What does it cost to align the spins of Th⁸⁰⁺?

Th⁸⁰⁺ (neon-like thorium) has 10 electrons and a fixed nucleus, with H = Σᵢ(−½∇ᵢ² − 90/rᵢ) + W (continuum, nonrelativistic, atomic units), where W sums 1/rᵢⱼ over 45 pairs. Bound the lowest energy E(S) at total spin S = 0, 1, 2, 3, 4 and 5, and compare it with the ground state's, E₀.

Bounds, including those on the percentage cost of full polarization, are rounded outwards (lower ones down, upper ones up). Gaps and percentages come from the printed numbers.

The Hartree–Fock determinant 1s² 2s² 2p⁶ ¹S gives E₀ ≤ −15426. A multiplet of spin S or more has a component with 5 + S electrons up and 5 − S down, which fill levels separately. Without W, shell n holds n² of each at −4050/n²:

S | up, by shell | down, by shell | Σ 1/(2n²) | E(S) ≥
0 | 1 + 4 | 1 + 4 | 2 | −16200
1 | 1 + 4 + 1 | 1 + 3 | 139/72 | −15638
2 | 1 + 4 + 2 | 1 + 2 | 67/36 | −15075
3 | 1 + 4 + 3 | 1 + 1 | 43/24 | −14513
4 | 1 + 4 + 4 | 1 | 31/18 | −13950
5 | 1 + 4 + 5 | 0 | 23/18 | −10350

This already excludes S ≥ 2 for the ground state. Smearing the 10 electrons to Gaussians of width s lowers their repulsion, and their difference from a screening charge (charges q shaped like exp(−r²/a²)) has a positive Coulomb energy. Dropping that square gives Onsager's inequality W ≥ Σᵢu(rᵢ) − D, with u(r) = maxₛ[Σq erf(r/√(a² + s²))/r − 1/(√(2π)s)] and D = ΣΣqq′/√(π(a² + a′²)). That leaves independent electrons, whose lowest levels we add up. In −½∇² − 90/r + u with no condition on the spin, (q, a) = (1.55, 0.016), (4.08, 0.042), (4.35, 0.074) gives D ≤ 814.66 and, per electron, the lower bounds 1s² −3847.95, 2s² −890.82, 2p⁶ −876.91, so E₀ ≥ −14739.00 − 814.66 ≥ −15554.

Refitting the screening for each S, and taking a determinant of that spin, brackets each excitation energy:

S | determinant | E(S) ≤ | E(S) ≥ | E(S) − E₀
0 | 1s² 2s² 2p⁶ | −15426 | −15554 | 0 to 128
1 | 1s² 2s² 2p⁵ 3s | −14938 | −15058 | 368 to 616
2 | 1s² 2s² 2p⁴ 3s 3p | −14442 | −14551 | 875 to 1112
3 | 1s² 2s² 2p³ 3s 3p² | −13942 | −14040 | 1386 to 1612
4 | 1s² 2s 2p³ 3s 3p³ | −13428 | −13515 | 1911 to 2126
5 | 1s 2s 2p³ 3s 3p³ 3d | −9935 | −9990 | 5436 to 5619

Here are the certificates for four of these rows. For S = 0, (q, a) = (1.55, 0.016), (4.08, 0.042), (4.35, 0.074) and D ≤ 814.66 (the unrounded sum of self-energies near 59.9, 158, 102 and cross terms near 159, 100, 235). For S = 1, (q, a) = (1.77, 0.017), (5.4, 0.049), (2.77, 0.11) and D ≤ 736.57 (the unrounded sum of self-energies near 73.5, 237, 27.8 and cross terms near 208, 49.7, 140). For S = 3, (q, a) = (1.75, 0.017), (4.06, 0.049), (4.11, 0.13) and D ≤ 609.92 (the unrounded sum of self-energies near 71.9, 134, 51.8 and cross terms near 155, 61.9, 136). For S = 5, (q, a) = (1.29, 0.024), (3.36, 0.055), (5.31, 0.14) and D ≤ 459.66 (the unrounded sum of self-energies near 27.7, 81.9, 80.3 and cross terms near 81.5, 54.4, 134). Lower bounds on the filled levels:

subshell | S = 0 | S = 1 | S = 3 | S = 5
1s | 1↑ 1↓ −3847.95 | 1↑ 1↓ −3860.02 | 1↑ 1↓ −3881.91 | 1↑ −3923.03
2s | 1↑ 1↓ −890.82 | 1↑ 1↓ −897.06 | 1↑ 1↓ −908.19 | 1↑ −921.57
2p | 3↑ 3↓ −876.91 | 3↑ 2↓ −884.27 | 3↑ −897.52 | 3↑ −914.24
3s | empty | 1↑ −385.03 | 1↑ −388.53 | 1↑ −392.37
3p | empty | empty | 2↑ −384.37 | 3↑ −388.98
3d | empty | empty | empty | 1↑ −382.96

So E(0) ≥ −14739.00 − 814.66 ≥ −15554, E(1) ≥ −14320.54 − 736.57 ≥ −15058, E(3) ≥ −13430.03 − 609.92 ≥ −14040 and E(5) ≥ −9529.59 − 459.66 ≥ −9990. As −15058 > −15426, every ground state of Th⁸⁰⁺ has S = 0. Between neighbouring rows the bounds prove E(0) < E(1), E(1) < E(2), E(2) < E(3), E(3) < E(4) and E(4) < E(5).

Each gap, split by evaluating the steps in the determinant, against its exchange energy X (uncertified):

S | gap | smearing loss | dropped square | the rest | X | gap/X
0 | 128 | 61 | 66 | 1 | 152 | 0.84
1 | 120 | 57 | 61 | 2 | 142 | 0.85
2 | 109 | 52 | 56 | 1 | 135 | 0.81
3 | 98 | 46 | 51 | 1 | 131 | 0.75
4 | 87 | 41 | 45 | 1 | 130 | 0.67
5 | 55 | 22 | 32 | 1 | 110 | 0.50

From S = 0 to 5 the antiparallel pairs, which no Fermi hole keeps apart, go from 25 to 0, and the smearing loss from 40% to 20% of X. Full polarization costs between 35.2% and 36.2% of the total binding energy.